A one-dimensional atom ABC with contact forces

The real line holds one particle A of mass 3 and charge −1, one particle B of mass 2 and charge −1 and a fixed centre C of charge 4. H = Σpᵢ²/2mᵢ + Σgᵢⱼδ(xᵢ − xⱼ) over three pairs (ħ = 1), with the charges' products g(AB) = 1, g(AC) = −4 and g(BC) = −4. Is ABC stable, and where is the bottom E of its spectrum?

Decimal bounds, including those on the margin of stability, are rounded outwards (lower ones down, upper ones up). Percentages come from the printed bounds.

A pair of reduced mass μ has the cusp exp(−κ|x|), with κ = −μg: κ(AB) = −1 × 6/5 = −6/5, κ(AC) = 4 × 3 = 12 and κ(BC) = 4 × 2 = 8. So AC is bound at −½ × 12 × 4 = −24 and BC is bound at −½ × 8 × 4 = −16.

Share each particle's kinetic energy equally among its attractive pairs (one for A, one for B), which then have reduced masses μ(AC) = 3 and μ(BC) = 2. Dropping the AB repulsion leaves E ≥ −Σμg²/2 = −40.

Barta: E is at least the least Hψ/ψ of any positive ψ. The product ψ of the three cusps cancels every δ, and decays in each gap at the rate a = Σκ of the pairs spanning it. With vᵢ = −∂ᵢ ln ψ/mᵢ, the three orderings up to reflection have
ordering | a | v | Hψ/ψ = −Σ½mv² | probability
ABC | 54/5, 20 | −18/5, −23/5, 0 | −486/25 − 529/25 = −203/5 | 17/94
ACB | 54/5, 34/5 | −18/5, 0, 17/5 | −486/25 − 289/25 = −31 | 25/47
BAC | 34/5, 20 | −17/5, −22/5, 0 | −289/25 − 726/25 = −203/5 | 27/94
The least value, in ABC and BAC, proves E ≥ −203/5 = −40.6000. The probabilities go as 1/Πa, and averaging gives E ≤ −8341/235 ≤ −35.4936.

The v need not be a gradient. Squaring ∂ᵢ + mᵢvᵢ proves E ≥ −max Σ½mv² whenever the separation speeds of two neighbours, before and after their exchange, add up to at least −2g: −2 for AB, 8 for AC and 8 for BC. The centre C keeps v = 0. The optimum rounds to this, with v reversed and negated in mirror images.
ordering | v | Σ½mv²
ABC | −3.33, −4.35, 0 | 35.55585
ACB | −3.86, 0, 3.65 | 35.6719
BAC | −3.16, −4.14, 0 | 35.695
In ACB, for instance, AC has 3.86 + 4.14 = 8 with CAB and CB has 3.65 + 4.35 = 8 with ABC. Hence E ≥ −35.695.

For an upper bound, let the rate in a gap depend freely on the two groups that it separates: a = 11.1 for A–BC, 7 for B–AC and 19.6 for C–AB.
ordering | probability | v | Σ½mv² | contacts Σga
ABC | 0.1857 | −3.7, −4.25, 0 | 38.60 | 11.1 − 78.4 = −67.3
ACB | 0.5199 | −3.7, 0, 3.5 | 32.79 | −44.4 − 28 = −72.4
BAC | 0.2944 | −3.5, −4.2, 0 | 38.71 | 7 − 78.4 = −71.4
The unrounded entries give E ≤ −35.5498, and sums of 3, 8 and 24 such functions give −35.5642, −35.5855 and −35.5919 (0.46 s).

Against E ≤ −35.5919, relative gaps are 12% for shared kinetic energy, 14% for Barta and 0.18% for the unrounded v, whose bound is −35.6565 (6 ms). Dropping the AB repulsion lowers that to −40.000. Uncertified, the optimum's multipliers (and the trial state) give probability 0.498 (0.511) to ACB, 0.308 (0.301) to BAC and 0.194 (0.188) to ABC, while ⟨δ⟩ is 3.89 (4.02) for AB, 11.53 (11.54) for AC and 7.26 (7.26) for BC.

Thresholds are −24 for B + AC, −16 for A + BC and 0 for C + AB. So ABC is stable, by at least 11.5919 and at most 11.6565, against B + AC.